First hole band in a continuum model of twisted bilayer MoS₂ at 4.5°, with a 40 meV bias

Take a moiré period of 4.0 nm and a mass of 0.55 mₑ, rounded so that a wave p = (h, j), in reciprocal vectors 60° apart, costs 228|p|² = 228(h² + hj + j²) meV. Summing over g = (1, 0), (−1, 1), (0, −1), and with illustrative couplings, one valley's holes see −42 Σ cos(g·r + 145°) + 20 in layer 1 and −42 Σ cos(g·r − 145°) − 20 in layer 2. Tunnelling out of layer 2 multiplies by −24 Σ exp(iq·r), over q = (−1/3, −1/3), (2/3, −1/3), (−1/3, 2/3). Bloch vector k has p = k + G + K in layer 1 and k + G − K in layer 2, with K = (1/3, 1/3). G is any reciprocal vector. With bands E₁(k) ≤ E₂(k) ≤ …, bound the first one's width W and the gap Δ = min E₂ − max E₁, and test whether the band is topological.

Bounds not marked as approximate are rounded outwards (lower ones down, upper ones up), scaled squared distances up and margins down. Percentages and bounds on W and Δ come from the printed numbers.

The potential is at least −134.2 and the tunnelling at most 72 in norm, so H ≥ 228|p|² − 206.2. Using that on the waves beyond a cutoff, in the Schur complement, gives a lower matrix to set against Ritz's. At Γ and ±K, combine each wave with its turns by 120°, which takes (1, 0) to (−1, 1), and by 240°, weighted by 1, ωᵐ and ω²ᵐ, with ω = exp(2πi/3). H conserves this rotation index m, and the waves with |p|² ≤ 1/3 give these small matrices:

k | m | layer: diagonal entry | size of coupling | lowest level ≤ | with more waves
Γ | 0 | 1: 76 + 20 − 42 cos 145° ≈ 130.404; 2: 76 − 20 − 42 cos 145° ≈ 90.404 | 48 | 58.5 | [55.2, 55.3]
Γ | 1 | 1: 76 + 20 − 42 cos 265° ≈ 99.66; 2: 76 − 20 − 42 cos 265° ≈ 59.66 | 24 | 48.5 | [43.7, 43.8]
Γ | 2 | 1: 76 + 20 − 42 cos 25° ≈ 57.94; 2: 76 − 20 − 42 cos 25° ≈ 17.94 | 24 | 6.7 | [2.2, 2.3]
K | 0 | 1: 76 + 20 − 42 cos 145° ≈ 130.40; 2: −20 | 24√3 | −30.7 | [−40.0, −39.9]
K | 1 | 1: 76 + 20 − 42 cos 25° ≈ 57.94 | – | 58.0 | [45.2, 45.3]
K | 2 | 1: 76 + 20 − 42 cos 265° ≈ 99.66 | – | 99.7 | [87.6, 87.7]
−K | 0 | 1: 20; 2: 76 − 20 − 42 cos 145° ≈ 90.40 | 24√3 | 0.8 | [−6.7, −6.6]
−K | 1 | 2: 76 − 20 − 42 cos 25° ≈ 17.94 | – | 18.0 | [6.8, 6.9]
−K | 2 | 2: 76 − 20 − 42 cos 265° ≈ 59.66 | – | 59.7 | [51.7, 51.8]

In the whole zone |k| ≤ 1/√3, and one lower matrix serves for all levels below 47 if the omitted waves lie higher:

waves | omitted waves at least | upper − lower for E₁ and E₂ at the corners
24 | 228(√(13/3) − 1/√3)² − 206.2 ≈ 310 | up to about 1.2
42 | 228(√(19/3) − 1/√3)² − 206.2 ≈ 651 | up to about 0.024

The rotations and a mirror with complex conjugation leave 1/6 of the zone, a triangle with corners Γ = (0, 0), K′ = (2/3, −1/3) and K = (1/3, 1/3) (K′ is equivalent to −K). Cut it into cells, and let μ ≤ E₁ be the lower matrix's least eigenvalue. For any point c, μ − 228|k − c|² is concave in k, so its least value at the corners bounds the whole cell. With rounded entries, four triangles give E₁ ≥ −42.6:

corners | μ there | c | 228 × squared distance to c | least difference
Γ, (1/3, −1/6), (1/6, 1/6) | 2.2, −5.5, −24.1 | (0.17, 0.16) | 18.7, 18.3, 0.1 | −24.2
(1/6, 1/6), (1/3, −1/6), K | −24.1, −5.5, −40.0 | (0.33, 0.23) | 9.4, 35.6, 2.6 | −42.6
(1/3, −1/6), (1/2, 0), K | −5.5, −24.8, −40.0 | (0.33, 0.23) | 35.6, 9.8, 2.6 | −42.6
(1/3, −1/6), K′, (1/2, 0) | −5.5, −6.7, −24.8 | (0.5, −0.01) | 17.9, 17.9, 0.1 | −24.9

From above, freeze each cell's lowest state at its centre. Its energy is convex in k, so the corners prove E₁ ≤ 14.0:

corners | frozen state's energy there
Γ, (1/3, −1/6), (1/6, 1/6) | 14.0, 1.5, −16.3
(1/6, 1/6), (1/3, −1/6), K | −23.5, 9.3, −36.6
(1/3, −1/6), (1/2, 0), K | 8.7, −24.2, −36.0
(1/3, −1/6), K′, (1/2, 0) | 0.5, 5.4, −15.8

E₂ is bounded from below like E₁, after adding to the lower matrix a large multiple of the projector on the centre's lowest state, which has rank one. Conversely, E₁ ≤ −39.918 at K, E₁ ≥ 2.209 at Γ and E₂ ≤ 5.745 at (33/64, −1/4), found by the bisection below, so Δ ≤ 3.536 and W ≥ 42.127. The slack is the distance to that, as a share of it. Now bisect the worst cell repeatedly, each half keeping its parent's bound if that is better. Here the corner values and distances aren't rounded.

triangles, at most | min E₁ ≥ | max E₁ ≤ | min E₂ ≥ | W ≤ | slack | time
4 | −42.2 | 14.0 | 0.1 | 56.2 | 33% | 0.1 s
16 | −40.0 | 3.5 | 4.1 | 43.5 | 3.3% | 0.4 s
64 | −39.928 | 2.211 | 5.689 | 42.139 | 0.028% | 1.2 s

So 42.127 ≤ W ≤ 42.139 and 3.478 ≤ Δ ≤ 3.536 meV. The band is isolated, with Δ/W ≥ 0.082, and has m = 2, 0 and 0 at Γ, K and −K. Up to sign, their sum is the Chern number modulo 3, so it isn't zero.

As the bias (half of which is added to layer 1, and half taken from the last layer) varies from its 40 meV, these are the lowest state's m and the least margin by which it lies below the next:

bias | Γ | K | −K
0 | 2, by 33 | 0, by 48 | 0, by 48
5 | 2, by 34 | 0, by 53 | 0, by 44
15 | 2, by 36 | 0, by 62 | 0, by 35
40 | 2, by 41 | 0, by 85 | 0, by 13
80 | 2, by 43 | 0, by 122 | 1, by 17

So bands 1 and 2 touch at −K between 40 and 80.